Coupled CH₃ tops in 2-methylbutanenitrile

In 2-methylbutanenitrile (SMILES CCC(C)C#N), with the dihedral C(also bonded to N)–C–C–C near 60°, top 1 is a CH₃ on C and top 2 a CH₃ on C, with top 1 nearer to the N atom. Let φᵢ be top i's angle from the potential's minimum, right-handed about the bond that points out to it. With pᵢ = −i∂/∂φᵢ, yᵢ = 1 − cos 3φᵢ and sᵢ = sin 3φᵢ, the model on the torus is, in cm⁻¹,

H = 5.37p₁² + 5.4p₂² − 0.23p₁p₂ + 579y₁ + 543y₂ + 2y₁y₂ − 13s₁s₂.

The potential was fitted to MP2/def2-TZVP energies of relaxed structures (rms error 3 cm⁻¹), and the kinetic terms come from the moments of inertia; the rounded numbers define H. Each pᵢ is conserved modulo 3. Let E(σ₁,σ₂) be the lowest level with pᵢ ≡ σᵢ, and bound E(0,0), E(1,0), E(0,1), E(1,1) and E(1,−1) well enough to order them. All claims are about this model, not about experiment.

Bounds, including derived ones and the separated tops' levels, are rounded outwards (lower ones down, upper ones up), unless marked ≈. The percentage comes from the printed numbers.

First separate the tops, using −0.23p₁p₂ ≥ −0.115(p₁² + p₂²), 2y₁y₂ ≥ 0 and −13s₁s₂ ≥ −6.5(s₁² + s₂²). Then H ≥ h₁ + h₂, with h₁ = 5.255p₁² + 579y₁ − 6.5s₁² and h₂ = 5.285p₂² + 543y₂ − 6.5s₂². Plane waves with a bounded tail give their two lowest levels from below: h₁ has 112.846 and 332.471 for σ = 0, and 112.846 and 332.471 for σ = ±1; h₂ has 109.418 and 322.156 for σ = 0, and 109.418 and 322.155 for σ = ±1. The sum of the two tops' lowest levels bounds a sector's lowest level. The smaller sum with one top excited, β, bounds its next level.

sector | separable bound | β
(0,0) | 222.264 | 435.002
(1,0) | 222.264 | 435.002
(0,1) | 222.264 | 435.001
(1,1) | 222.264 | 435.001
(1,−1) | 222.264 | 435.001

Against the upper bound E(0,0) ≤ 226.946903 found below, this is 4.68 too low (2.1% of E(0,0), in 400 ms), whereas the product state closest to the last Ritz vector below gives E(0,0) ≤ 226.946975, 7.2×10⁻⁵ higher. Switching on one coupling at a time (uncertified), −0.23p₁p₂ moves the level by −0.013 and leaves a slack of 2.4; 2y₁y₂ moves the level by 0.022 and leaves a slack of 0.023; −13s₁s₂ moves the level by −0.012 and leaves a slack of 2.3.

In waves with pᵢ = σᵢ + 3kᵢ, the diagonal is the kinetic energy plus 1124, and the elements for a step in (p₁, p₂) are −290.5 for ±(3, 0), −272.5 for ±(0, 3), 3.75 for ±(3, 3) and −2.75 for ±(3, −3). Keep |kᵢ| ≤ M. The Ritz vector's mean and variance, evaluated exactly, go into Temple's inequality with β. In the table it first beats the separable bound at M = 4, where it is 227.0271 − 124.72/(435.002 − 227.0271) ≈ 226.427 for E(0,0). Differences between sectors are taken before the levels' bounds are rounded.

M | E(0,0) | E(1,0) − E(0,0) | E(0,1) − E(0,0) | E(1,1) − E(1,−1) | time
1 | [−876, 376] | [−1349, 1256] | [−1348, 1256] | [−1466, 1474] | –
2 | [165, 249] | [−86, 85] | [−85, 85] | [−92, 92] | 20 ms
3 | [219.1, 228.8] | [−11, 11] | [−11, 11] | [−13, 13] | 30 ms
4 | [226.42, 227.03] | [−0.8, 0.7] | [−0.8, 0.7] | [−1.0, 1.0] | 50 ms
5 | [226.929, 226.949] | [−0.028, 0.020] | [−0.025, 0.020] | [−0.035, 0.035] | 80 ms
6 | [226.94660, 226.94693] | [−0.00054, 0.00036] | [−0.00045, 0.00036] | [−0.0008, 0.0008] | 100 ms
7 | [226.946899, 226.946904] | [0, 1.2×10⁻⁵] | [0.88×10⁻⁵, 1.75×10⁻⁵] | [−9×10⁻⁶, 9×10⁻⁶] | 200 ms
8 | [226.946902, 226.946903] | [7.419×10⁻⁶, 7.491×10⁻⁶] | [1.3884×10⁻⁵, 1.3943×10⁻⁵] | [−7×10⁻⁸, 7×10⁻⁸] | 200 ms
9 | [226.946902, 226.946903] | [7.4673×10⁻⁶, 7.4678×10⁻⁶] | [1.3919×10⁻⁵, 1.3920×10⁻⁵] | [−3.1×10⁻¹⁰, 3.1×10⁻¹⁰] | 300 ms
10 | [226.946902, 226.946903] | [7.4676×10⁻⁶, 7.4677×10⁻⁶] | [1.3919×10⁻⁵, 1.3920×10⁻⁵] | [−1.7×10⁻¹², 0.5×10⁻¹²] | 500 ms
11 | [226.946902, 226.946903] | [7.4676×10⁻⁶, 7.4677×10⁻⁶] | [1.3919×10⁻⁵, 1.3920×10⁻⁵] | [−6.009×10⁻¹³, −5.962×10⁻¹³] | 500 ms
12 | [226.946902, 226.946903] | [7.4676×10⁻⁶, 7.4677×10⁻⁶] | [1.3919×10⁻⁵, 1.3920×10⁻⁵] | [−5.9853×10⁻¹³, −5.9851×10⁻¹³] | 700 ms

The sign of E(1,0) − E(0,0) is fixed at M = 8, the sign of E(0,1) − E(0,0) is fixed at M = 7 and the sign of E(1,1) − E(1,−1) is fixed at M = 11. The last row's bounds also put E(0,1) − E(1,0) in [6.4518×10⁻⁶, 6.4519×10⁻⁶] and E(1,1) − E(0,1) in [7.4676×10⁻⁶, 7.4677×10⁻⁶], so the order in 2-methylbutanenitrile is E(0,0) < E(1,0) < E(0,1) < E(1,1) < E(1,−1). The splitting E(1,0) − E(0,0) is 223.87 to 223.88 kHz. For independent tops the splittings would add; here the mean of E(1,±1) departs from that by an amount in [−3.89×10⁻¹⁴, −3.88×10⁻¹⁴]. Alone, and uncertified, −0.23p₁p₂ would make E(1,1) − E(1,−1) equal to −6.1×10⁻¹³, and −13s₁s₂ to 7.5×10⁻¹⁷.

Gaps and ratios use the printed bounds unless stated. Intermediate decimals and uncertified values are each rounded from full precision. The conclusions use the row M = 12.